Two strictly correlated electrons in a dome-shaped dot

In the continuous plane, two electrons have a density ρ ∝ (1 − r²/4)^(3/2) for r < 2. Pairs at distance d repel with w = 1/d − 1/√(d² + 16). V is the least mean repulsion of any plan, a joint distribution of the two positions with density ρ.

Bounds on the repulsion are rounded outwards (lower ones down, upper ones up). Gaps come from the printed numbers.

The distance is at most r₁ + r₂, with equality on opposite sides of the centre. Its mean is therefore at most ∫rρ ≈ 1.963, and as w is falling and convex, V ≥ w(∫rρ) ≥ 0.284. Convexity also makes it best to match small radii with large ones, since swapping partners brings two distances closer together whenever one pair has both larger radii. With N(r) the mean number within r, the optimal plan has N(r₁) = t and N(r₂) = 2 − t, for t uniform in (0, 1). The two radii meet at r = 0.984.

To bound its energy, cut t into K equal slices. Since w is convex, a pair's mean repulsion in a slice is at least w at its mean distance (Jensen), and at most the chord of w there, drawn across all distances that the positions' ranges allow (w at the least, if they are unbounded). For K = 5, with the chords from unrounded radii:
t | inner radius | outer radius | mean distance | repulsion ≥ | ≤
0 to 0.2 | 0 to 0.406 | 1.55 to 2.00 | 0.2691 + 1.689 | 0.2861 | 0.3115
0.2 to 0.4 | 0.406 to 0.584 | 1.38 to 1.55 | 0.49966 + 1.4606 | 0.2856 | 0.2899
0.4 to 0.6 | 0.584 to 0.729 | 1.24 to 1.38 | 0.65855 + 1.3056 | 0.2847 | 0.2875
0.6 to 0.8 | 0.729 to 0.860 | 1.11 to 1.24 | 0.79531 + 1.1715 | 0.2840 | 0.2864
0.8 to 1 | 0.860 to 0.984 | 0.984 to 1.11 | 0.9222 + 1.046 | 0.2837 | 0.2859

Averaging over the slices, with the last upper bound standing for V in gap/V:
K | V ≥ | V ≤ | gap/V | time
1 | 0.284 | 0.461 | 62% | <0.01 s
2 | 0.284 | 0.327 | 15% | <0.01 s
5 | 0.28482 | 0.29224 | 2.6% | <0.01 s
20 | 0.28487 | 0.28545 | 0.20% | 0.03 s
100 | 0.284878 | 0.284908 | 0.011% | 0.1 s
500 | 0.28487808 | 0.28487971 | 0.00057% | 0.6 s

The dual certificate is the Kantorovich potential u, with u′(r) = w′(r + f), where f is the partner's radius, and u(∞) = 0. Then u(r₁) + u(r₂) − w(d) is greatest on the plan, where it equals 0.751, so V = ∫ρu − 0.751. Uncertified values:
r | N(r) | f | w(r + f) | u(r) | u(f)
0.09 | 0.010 | 1.8755 | 0.284 | 0.730 | 0.305
0.2 | 0.050 | 1.76 | 0.286 | 0.703 | 0.334
0.35 | 0.150 | 1.61 | 0.286 | 0.668 | 0.370
0.5 | 0.298 | 1.46 | 0.286 | 0.632 | 0.405
0.62 | 0.446 | 1.343 | 0.285 | 0.603 | 0.432
0.73 | 0.601 | 1.236 | 0.284 | 0.577 | 0.458
0.83 | 0.753 | 1.137 | 0.284 | 0.554 | 0.481
0.92 | 0.896 | 1.048 | 0.284 | 0.532 | 0.502
1 | 1.026 | 0.968 | 0.284 | 0.513 | 0.521
1.2 | 1.345 | 0.766 | 0.284 | 0.466 | 0.569
1.4 | 1.629 | 0.562 | 0.285 | 0.419 | 0.617
1.6 | 1.844 | 0.357 | 0.286 | 0.371 | 0.666